The magnetization curve of a spin-(½, ½, ½, 1) Heisenberg strip with four sites, one pentagon and one pendant spin per cell

Each cell n ∈ ℤ has spins aₙ, bₙ, cₙ and dₙ of lengths ½, ½, ½ and 1 (ħ = 1), and

H = H₀ − h Sᶻ_total, with H₀ = Σₙ [0.5 (aₙ·bₙ + bₙ·cₙ) + aₙ·dₙ + dₙ·aₙ₊₁ + bₙ·bₙ₊₁].

Bound M, the ground state's Sᶻ per cell, for h ≥ 0.

Bounds on energies, M and h are rounded outwards (lower ones down, upper ones up). Widths come from the printed bounds.

Let e(h) be the ground-state energy per cell. At h = 2.25, the translates of

K = 0.25 a₂·b₂ + 0.25 a₃·b₃ + a₂·d₂ + 0.25 d₁·a₂ + 0.75 d₂·a₃ + 0.5 b₂·c₂ + b₂·b₃ − 1.5 aᶻ₂ − 0.75 aᶻ₃ − 1.25 bᶻ₂ − bᶻ₃ − 2.25 cᶻ₂ − 0.25 dᶻ₁ − 2 dᶻ₂

add up to H. The lowest sectors of K begin at −4.406 for total Sᶻ = ½ (66 states), −4.614 for 3/2 (47), −4.6815 for 5/2 (23) and −4.633 for 7/2 (7). So e(2.25) ≥ −4.682.

Below, L ≤ e comes in the same way from clusters of up to nine spins, with the best added operator that cancels between translates. These are separate certificates, which are not printed, and L(2.25) = −4.64 improves on the bound from K. A matrix-product state with ⟨H₀⟩ ≤ ε and magnetization m (both rounded safely) gives e ≤ U = ε − hm, rounded up. Reversing all spins shows that M ≥ 0 for h > 0. A ground state at h is a trial state at h′, so (h′ − h)M ≤ U(h) − L(h′), and the best h′ on each side gives the last column. A cluster certificate proves M = 2.5 for h > 3.188.

h | ε | m | U | L | proved M
0 | −2.0452 | 0.3091 | −2.0452 | −2.137 | within ±1.01
0.25 | −1.9932 | 0.8608 | −2.2084 | −2.3 | 0.28 to 1.17
0.5 | −1.9418 | 1.0104 | −2.447 | −2.548 | 0.62 to 1.22
0.75 | −1.9093 | 1.0632 | −2.7067 | −2.812 | 0.81 to 1.26
1 | −1.8699 | 1.1082 | −2.9781 | −3.09 | 0.90 to 1.31
1.25 | −1.816 | 1.156 | −3.261 | −3.377 | 0.96 to 1.36
1.5 | −1.7383 | 1.2124 | −3.5569 | −3.668 | 1.00 to 1.45
1.75 | −1.6147 | 1.288 | −3.8687 | −3.962 | 1.05 to 1.55
2 | −1.2776 | 1.4646 | −4.2068 | −4.28 | 1.11 to 1.74
2.25 | −0.7835 | 1.6951 | −4.5974 | −4.64 | 1.27 to 1.90
2.5 | −0.4132 | 1.8515 | −5.0419 | −5.078 | 1.60 to 2.02
2.75 | −0.0396 | 1.9937 | −5.5222 | −5.546 | 1.77 to 2.20
3 | 0.4669 | 2.1695 | −6.0416 | −6.07 | 1.98 to 2.34
3.25 | 1.5 | 2.5 | −6.625 | −6.625 | 2.5

The trial magnetization rises at every step of this grid until it saturates.

At h = 1.5, the rows 0.5 and 2.25 give (−2.548 + 3.5569)/1 ≤ M ≤ (−3.5569 + 4.64)/0.75. That interval depends on the cluster (a run of sites in the order a₁, b₁, c₁, d₁, a₂, …) as follows. The row d₁…b₃ beats the −4.682 of K on the same cluster, because K has only simple weights and no other added operator.

best of up to three clusters of each length, by the sum of both L | L(0.5) | L(2.25) | M(1.5) | width, as a part of saturation | time
a₁…b₂ | −3.075 | −4.734 | 0.48 to 1.57 | 44% | 0.1 s
d₁…b₃ | −2.786 | −4.659 | 0.77 to 1.47 | 28% | 0.5 s
b₁…a₃ | −2.774 | −4.657 | 0.78 to 1.47 | 28% | 1 s
first table (up to 9 spins) | −2.548 | −4.64 | 1.00 to 1.45 | 18% | 9 s

The rounded table can't prove an exactly flat plateau, but it limits how wide one can be. A state of magnetization M has ⟨H₀⟩ ≥ L + hM for every row of the first table. To be a ground state it must lie at or below every trial energy, which is possible only between the fields listed here for chosen values of M.

M | ⟨H₀⟩ ≥ | lowest h | highest h
1/2 | −2.137 | 0 | (−1.9418 + 2.137)/(1.0104 − 0.5) ≤ 0.39
3/2 | −1.265 | (−1.265 + 1.6147)/(1.5 − 1.288) ≥ 1.64 | (−0.4132 + 1.265)/(1.8515 − 1.5) ≤ 2.43